Randomly cut springs in a harmonic nbo net: the zero-point energy

Atoms of mass 1 on the infinite nbo net (the face and edge centres of a cubic lattice, with square-planar bonds) have one displacement x each. A site has 4 neighbours. A bond costs ½K(x_i − x_j)², with K = 1. Independently, with probability 1/4, each bond is removed.
Bound the quantum ground-state energy per atom, e, with ħ = 1.

Bounds and ranges, including those in percent, are rounded outwards (lower ends down, upper ends up). Gaps and other percentages come from the printed bounds.

Let ξ = 1 or 0 be the factor on a bond's stiffness, so that ξ_k = ⟨ξᵏ⟩ = 3/4 for every k ≥ 1. With D the force-constant matrix in mass-weighted coordinates, e = ½ tr √D per atom. This is 0.961912 to 0.961960 if every ξ = 1, and 0 if every ξ = 0. It is jointly concave in the ξ's and, as a trace norm, jointly convex in their square roots. By Jensen's inequality, the uniform crystal with ξ = 3/4 gives e ≤ 0.834, and that with ξ = 9/16 = ⟨√ξ⟩² gives e ≥ 0.721. The latter is also the energy of two pure domains, up to rounding.

At most μ₀ = 1 mode per atom can have ω > 0. The moments μ_k = tr Dᵏ per atom are sums over closed walks on the springs. Staying on one has the weight K(1/m_i + 1/m_j), and stepping to another at the same atom ±K/m. Using one bond j times brings a factor ξ_j:
μ₁ = 4ξ₁ = 3
μ₂ = 8ξ₂ + 12ξ₁² = 51/4
μ₃ = 16ξ₃ + 72ξ₁ξ₂ + 24ξ₁³ = 501/8
μ₄ = 32ξ₄ + 192ξ₁ξ₃ + 108ξ₂² + 312ξ₁²ξ₂ + 24ξ₁⁴ = 10623/32
μ₅ = 64ξ₅ + 480ξ₁ξ₄ + 600ξ₂ξ₃ + 1080ξ₁²ξ₃ + 1200ξ₁ξ₂² + 720ξ₁³ξ₂ = 29523/16

Now 2e sums ω over the modes, and μ_k sums ω²ᵏ. By Hölder's inequality, e ≤ ½√(μ₀μ₁) ≤ 0.8661 and e ≥ ½√(μ₁³/μ₂) ≥ 0.7276. Polynomials that are nonnegative for ω ≥ 0 and have no odd power beyond ω, summed over the modes, do better:
(ω − 1)²(ω − 2.5)²(ω² + 7ω + 14.75) = ω⁶ − 17ω⁴ + 138.1875ω² − 214.375ω + 92.1875 ≥ 0, so 428.75e ≤ 92.1875μ₀ + 138.1875μ₁ − 17μ₂ + μ₃, or e ≤ 0.8225.
ω(ω − 1.5)²(ω − 2.5)²(316ω³ + 2528ω² + 7201ω + 7680) = 316ω⁸ − 5597ω⁶ + 36387.25ω⁴ − 129135.9375ω² + 108000ω ≥ 0, so 216000e ≥ 129135.9375μ₁ − 36387.25μ₂ + 5597μ₃ − 316μ₄, or e ≥ 0.7827.

Such polynomials with n double roots need the moments up to μ_2n, and the best roots are Gauss nodes. The moments are exact, from an expansion in the fluctuations of ξ with the listed number of terms.
n | μ_2n/μ_(2n−1) | terms | e ≥ | e ≤ | gap/upper bound | seconds from n − 1 to n
2 | 5.30 | 115 | 0.784 | 0.819 | 4.3% | 0.002
3 | 5.74 | 927 | 0.7991 | 0.8121 | 1.6% | 0.005
4 | 6.00 | 7190 | 0.8041 | 0.8104 | 0.78% | 0.02
5 | 6.17 | 54886 | 0.8063 | 0.8097 | 0.42% | 0.2
6 | 6.30 | 415424 | 0.80739 | 0.80937 | 0.24% | 2
7 | 6.40 | 3124008 | 0.80792 | 0.80921 | 0.16% | 19
In all, 0.80792 ≤ e ≤ 0.80921.

The random mixture lies 11.9% to 12.2% above two pure domains. At other probabilities, with n = 6:
probability | μ₁ | μ₂ | e ≥ | e ≤ | excess over domains
0.1 | 3.6 | 16.92 | 0.90355 | 0.90433 | 4.36% to 4.46%
0.5 | 2 | 7 | 0.6061 | 0.6166 | 26.0% to 28.3%
0.75 | 1 | 2.75 | 0.33268 | 0.33350 | 38.3% to 38.7%
0.9 | 0.4 | 0.92 | 0.138393 | 0.138414 | 43.86% to 43.90%